Six strictly correlated dipoles in a harmonic wire

On a continuous line, ρ is the density of oscillator levels of unit length, occupied by 1 in n = 0, 1 in n = 1, 2 in n = 3 and 2 in n = 4. Pairs at distance d repel with w = 1/d³. V is the least mean repulsion of any plan, a joint distribution of the six positions with density ρ.

Bounds on the repulsion are rounded outwards (lower ones down, upper ones up). Gaps come from the printed numbers.

Let N(x) be the mean number to the left of x. For falling, convex w, Seidl's plan is optimal (Colombo, De Pascale and Di Marino): draw t uniformly from (0, 1), and put the dipoles where N(x) = t, t + 1, t + 2, t + 3, t + 4 and t + 5. It keeps the count in every interval as steady as whole numbers allow. Here the dipoles' territories meet at x = −2.05, −0.90, 0.00, 0.90 and 2.05.

To bound its energy, cut t into K equal slices. Since w is convex, a pair's mean repulsion in a slice is at least w at its mean distance (Jensen), and at most the chord of w there, drawn across all distances that the positions' ranges allow (w at the least, if they are unbounded). For K = 5, with the chords from unrounded positions:
t | ranges of the positions | mean positions | repulsion ≥ | ≤
0 to 0.2 | −∞ to −2.80, −2.05 to −1.85, −0.90 to −0.74, 0.00 to 0.20, 0.90 to 1.06, 2.05 to 2.21 | −3.06, −1.95, −0.82, 0.10, 0.98, 2.13 | 5.47 | 8.13
0.2 to 0.4 | −2.80 to −2.56, −1.85 to −1.57, −0.74 to −0.58, 0.20 to 0.40, 1.06 to 1.27, 2.21 to 2.37 | −2.67, −1.72, −0.66, 0.30, 1.16, 2.29 | 6.09 | 7.96
0.4 to 0.6 | −2.56 to −2.37, −1.57 to −1.27, −0.58 to −0.40, 0.40 to 0.58, 1.27 to 1.57, 2.37 to 2.56 | −2.462, −1.412, −0.489, 0.489, 1.412, 2.462 | 6.05 | 8.19
0.6 to 0.8 | −2.37 to −2.21, −1.27 to −1.06, −0.40 to −0.20, 0.58 to 0.74, 1.57 to 1.85, 2.56 to 2.80 | −2.29, −1.16, −0.30, 0.66, 1.72, 2.67 | 6.09 | 7.96
0.8 to 1 | −2.21 to −2.05, −1.06 to −0.90, −0.20 to 0.00, 0.74 to 0.90, 1.85 to 2.05, 2.80 to ∞ | −2.13, −0.98, −0.10, 0.82, 1.95, 3.06 | 5.47 | 8.13

Averaging over the slices, with the last upper bound standing for V in gap/V:
K | V ≥ | V ≤ | gap/V | time
1 | 5.62 | no bound | – | 0.03 s
2 | 5.78 | 33.20 | 466% | 0.05 s
5 | 5.834 | 8.074 | 38% | 0.1 s
20 | 5.883 | 6.018 | 2.3% | 0.5 s
100 | 5.8883 | 5.8948 | 0.11% | 2 s
500 | 5.88866 | 5.88906 | 0.0068% | 11 s

The dual certificate is the Kantorovich potential u, whose slope at x is the leftward force from the other dipoles when one is at x. With u(−∞) = 0, uncertified and from unrounded positions:
x | ρ | N(x) | the others | u′ | u
−3.5 | 0.057 | 0.011 | −2.0, −0.9, 0.0, 0.9, 2.1 | 0.75 | 0.42
−3 | 0.37 | 0.101 | −2.0, −0.8, 0.1, 1.0, 2.1 | 2.69 | 1.18
−2.5 | 1.1 | 0.457 | −1.5, −0.5, 0.5, 1.3, 2.4 | 2.98 | 3.00
−2 | 1.1 | 1.053 | −3.2, −0.9, 0.1, 0.9, 2.1 | 0.35 | 4.02
−1.5 | 0.60 | 1.442 | −2.5, −0.5, 0.4, 1.3, 2.4 | 0.98 | 3.65
−1 | 1.2 | 1.873 | −2.2, −0.1, 0.8, 1.9, 2.9 | 3.85 | 5.26
−0.5 | 1.1 | 2.489 | −2.5, −1.4, 0.5, 1.4, 2.5 | −0.79 | 6.22
0.5 | 1.1 | 3.511 | −2.5, −1.4, −0.5, 1.4, 2.5 | 0.79 | 6.22
1 | 1.2 | 4.127 | −2.9, −1.9, −0.8, 0.1, 2.2 | −3.85 | 5.26
1.5 | 0.60 | 4.558 | −2.4, −1.3, −0.4, 0.5, 2.5 | −0.98 | 3.65
2 | 1.1 | 4.947 | −2.1, −0.9, −0.1, 0.9, 3.2 | −0.35 | 4.02
2.5 | 1.1 | 5.543 | −2.4, −1.3, −0.5, 0.5, 1.5 | −2.98 | 3.00
3 | 0.37 | 5.899 | −2.1, −1.0, −0.1, 0.8, 2.0 | −2.69 | 1.18
3.5 | 0.057 | 5.989 | −2.1, −0.9, 0.0, 0.9, 2.0 | −0.75 | 0.42